Exactly solvable pieces for the spin-3/2 Heisenberg model on a bond-depleted face-centred cubic lattice, J = (1, 1/3, 2/3)

Spins 3/2 sit on an infinite face-centred cubic lattice with 1/3 of its bonds removed. Its 3D cell has four sites (A1, A2, B1, B2), and B1(1,0,0) is B1 shifted by (1,0,0) cells. Each cell's 16 bonds form three symmetry classes:
class 1, J₁ = 1: A1–B1, A1–B1(1,0,0), A1–B1(0,0,−1), A1–B1(0,1,−1), A2–B2, A2–B2(−1,0,0), A2–B2(0,0,1), A2–B2(0,−1,1) (making separate nets)
class 2, J₂ = 1/3: A1–A2, A1–A2(0,1,0), A1–A2(0,1,−1), A1–A2(−1,1,−1) (making a connected net)
class 3, J₃ = 2/3: A1–B2, A1–B2(−1,1,0), A2–B1, A2–B1(1,−1,0) (making chains)
H = Σ J Sᵢ·Sⱼ counts each bond once, with ħ = 1. Bound the ground-state energy per site, e.

Decimal bounds are rounded outwards (lower ones down, upper ones up). Gaps and percentages come from the printed numbers.

Let cₖ be the mean of ⟨S·S⟩ over class k. The classes have 2, 1 and 1 bonds per site, so e = 2c₁ + (1/3)c₂ + (2/3)c₃. An operator inequality on a small piece, averaged over its symmetry copies, constrains c₁, c₂ and c₃ in any state. Minimizing e under such constraints gives a lower bound. A piece's sites are numbered as listed, and a sum of spins shares its letter with its quantum number.

Single bonds allow −15/4 ≤ c₁, c₂, c₃ ≤ 9/4, so e ≥ −45/4, with the optimum c = (−15/4, −15/4, −15/4).

Stars.
(a) On the four-arm star {A1, B1, B1(1,0,0), B1(0,0,−1), B1(0,1,−1)}, K = S₂+S₃+S₄+S₅ and T = S₁+K give S₁·K = (1/2)T(T+1) − (1/2)K(K+1) − 15/8, with minimum −21/2 at (K, T) = (6, 9/2) (next −9 at (5, 7/2), then −15/2 at (4, 5/2)). Its four bonds of class 1 give 4c₁ ≥ −21/2, which the last optimum's −15 violates.
(b) On the six-arm star {A1, B1, B2, B1(1,0,0), B1(0,0,−1), B1(0,1,−1), B2(−1,1,0)}, K = S₂+…+S₇ and T = S₁+K give S₁·K = (1/2)T(T+1) − (1/2)K(K+1) − 15/8, with minimum −15 at (K, T) = (9, 15/2) (next −27/2 at (8, 13/2), then −12 at (7, 11/2)). Its bonds 1–2, 1–4, 1–5, 1–6 (class 1) and 1–3, 1–7 (class 3) give 4c₁ + 2c₃ ≥ −15, which the last optimum's −45/2 violates.
(c) On the eight-arm star {A1, A2, B1, A2(0,1,0), B1(1,0,0), B1(0,0,−1), A2(0,1,−1), B1(0,1,−1), A2(−1,1,−1)}, K = S₂+…+S₉ and T = S₁+K give S₁·K = (1/2)T(T+1) − (1/2)K(K+1) − 15/8, with minimum −39/2 at (K, T) = (12, 21/2) (next −18 at (11, 19/2), then −33/2 at (10, 17/2)). Its bonds 1–3, 1–5, 1–6, 1–8 (class 1) and 1–2, 1–4, 1–7, 1–9 (class 2) give 4c₁ + 4c₂ ≥ −39/2, which the last optimum's −30 violates.
By (a), (b) and (c), e = (1/12)(4c₁) + (1/3)(4c₁ + 2c₃) + (1/12)(4c₁ + 4c₂) ≥ −7/8 − 5 − 13/8 = −15/2, now at c = (−21/8, −9/4, −9/4).

Simplices.
(d) On the triangle {A1, A2, B2}, T = S₁+S₂+S₃ gives S₁·S₂ + S₁·S₃ + S₂·S₃ = (1/2)T(T+1) − 45/8, with minimum −21/4 at T = 1/2 (next −15/4 at 3/2, then −5/4 at 5/2). Its bonds 2–3 (class 1), 1–2 (class 2) and 1–3 (class 3) give c₁ + c₂ + c₃ ≥ −21/4, which the last optimum's −57/8 violates.
By (a), (b) and (d), e = (1/4)(4c₁) + (1/6)(4c₁ + 2c₃) + (1/3)(c₁ + c₂ + c₃) ≥ −21/8 − 5/2 − 7/4 = −55/8, now at c = (−21/8, −3/8, −9/4).

Complete multipartite pieces gain nothing, as c = (−21/8, −3/8, −9/4) still satisfies both inequalities kept for these pieces: 2c₁ + 2c₃ ≥ −12, from equal weights on the square {A1, A2, B1, B2} (opposite corners first); and 2c₁ + 2c₂ ≥ −12, from equal weights on the square {A1, B2, A2, A2(0,1,−1)} (opposite corners first).

Pieces with weighted inner bonds.
(e) On the 7-site piece {B1, A1, A1(−1,0,0), A2, A1(0,−1,1), A1(0,0,1), A2(−1,1,0)}, K = S₄+S₅, L = S₆+S₇, M = S₂+S₃+K+L and T = S₁+M give 2S₁·M + S₆·S₇ + S₄·S₅ = T(T+1) − M(M+1) + (1/2)L(L+1) + (1/2)K(K+1) − 45/4, with minimum −51/2 at (K, L, M, T) = (2, 2, 7, 11/2), (2, 3, 8, 13/2) and (3, 3, 9, 15/2) (next −49/2 at (1, 2, 6, 9/2) and (1, 3, 7, 11/2)), up to swapping like groups of sites. Its bonds 1–2, 1–3, 1–5, 1–6 (class 1), 4–5, 6–7 (class 2) and 1–4, 1–7 (class 3), counted with their weights, give 8c₁ + 2c₂ + 4c₃ ≥ −51/2, which the last optimum's −123/4 violates.
By (a) and (e), e = (1/6)(4c₁) + (1/6)(8c₁ + 2c₂ + 4c₃) ≥ −7/4 − 17/4 = −6, now at c = (−21/8, 9/4, −9/4).

Trial states give upper bounds.
Put B1 and B2 down and A1 and A2 up in every cell. Then 8 of 8, 0 of 4 and 4 of 4 bonds are antiparallel, so c = (−9/4, 9/4, −9/4) and e ≤ −21/4 = −5.25.
On each antiparallel bond, with i up and j down, now apply exp(−2iθ SˣᵢSʸⱼ), and write s = sin θ, u = cos θ. These gates commute, and a partner of spin S shortens a site's mean spin by u^(2S). Summing 2S over a site's partners gives m = 18. With g = uᵐ⁻¹, a gated bond's ⟨S·S⟩ is multiplied by gᵢgⱼ + s(gᵢ + gⱼ), and any other's by u^(2S) for each partner that its ends don't share:
  c₁ = −(9/4)u³⁴ − (9/2)su¹⁷
  c₂ = (9/4)u²⁴
  c₃ = −(9/4)u³⁴ − (9/2)su¹⁷
At s = 0.06, c ≈ (−2.37804, 2.15470, −2.37804) and e ≤ −5.6232.

Each row keeps the pieces above it, except in the last column. Gaps run from the exact fractions above to the −5.6232 of the gated state, relative to its magnitude.
pieces added | inequalities kept for these pieces (the strongest for each left side) | e ≥ | gap | e ≥ from these and single bonds
single bonds | 6 | −11.2500 | 100% | −11.2500
stars | 21 | −7.5000 | 33% | −7.5000
simplices | 1 | −6.8750 | 22% | −9.2500
complete multipartite pieces | 2 | −6.8750 | 22% | −9.7500
pieces with weighted inner bonds | 189 | −6.0000 | 6.7% | −6.1875
The last column also rests on:
  6c₁ − 10c₂ − 5c₃ ≥ −117/4, from weights 3 (2–3, 2–4) and −5 (1–2, 1–3, 1–4) on the braced square {A1, B2, A2, A2(0,1,−1)}
  9c₁ + 2c₂ + 3c₃ ≥ −27, from weights 3 (1–2, 1–3, 1–4, 1–5) and 1 (3–4, 3–5) on the 5-site piece {B1, A1(−1,0,0), A2, A1, A1(0,−1,1)}
  12c₁ + 4c₂ + 6c₃ ≥ −36, from weights 3 (1–2, 1–3, 1–4, 1–5, 1–6, 1–7) and 1 (2–3, 2–4, 5–6, 5–7) on the 7-site piece {B1, A2, A1, A1(0,−1,1), A2(−1,1,0), A1(−1,0,0), A1(0,0,1)}
  for simplices, e = (5/3)c₁ + (1/3)c₃ + (1/3)(c₁ + c₂ + c₃) ≥ −25/4 − 5/4 − 7/4 = −37/4
  for complete multipartite pieces, e = c₁ + (1/3)(2c₁ + 2c₃) + (1/6)(2c₁ + 2c₂) ≥ −15/4 − 4 − 2 = −39/4
  for pieces with weighted inner bonds, e = (1/60)(6c₁ − 10c₂ − 5c₃) + (2/15)(9c₁ + 2c₂ + 3c₃) + (7/120)(12c₁ + 4c₂ + 6c₃) ≥ −39/80 − 18/5 − 21/10 = −99/16
Of the inequalities kept in all rows together, 203 aren't printed above, as no bound in the table needs them.

So −6.0000 ≤ e ≤ −5.6232. The gated state leaves slack 0.9878 in (a) and 1.2729 in (e). Multiplied by 1/6 and 1/6, that is 44% and 56% of the gap of 0.3768. With e ≤ −5.6232, single bonds and the lettered inequalities force −2.625 ≤ c₁ ≤ −2.059; c₂ ≥ −2.627; −3.381 ≤ c₃ ≤ 0.566.

Varying J₂ alone also uses:
  12c₁ + 4c₂ + 6c₃ ≥ −36, as above
  28c₁ + 12c₂ + 14c₃ ≥ −84, from weights 7 (1–2, 1–3, 1–4, 1–5, 1–6, 1–7) and 3 (2–3, 2–4, 5–6, 5–7) on the 7-site piece {B1, A2, A1, A1(0,−1,1), A2(−1,1,0), A1(−1,0,0), A1(0,0,1)}
  8c₁ + 8c₂ + 4c₃ ≥ −30, from weights 2 (1–2, 1–3, 1–4, 1–5, 1–6, 1–7, 1–8, 1–9) and 1 (2–3, 4–5, 6–7, 8–9) on the four-triangle windmill {A1, A2, B1, A2(0,1,0), B1(1,0,0), B1(0,0,−1), A2(−1,1,−1), A2(0,1,−1), B1(0,1,−1)}
The bound is then a broken line:
J₂ | optimal c | e ≥
0 to 4/9 | (−21/8, 9/4, −9/4) | −27/4 + (9/4)J₂
4/9 to 4/7 | (−21/8, 0, −3/4) | −23/4
4/7 to 4/3 | (−21/8, −21/16, 3/8) | −5 − (21/16)J₂
4/3 to 2 | (−21/8, −9/4, 9/4) | −15/4 − (9/4)J₂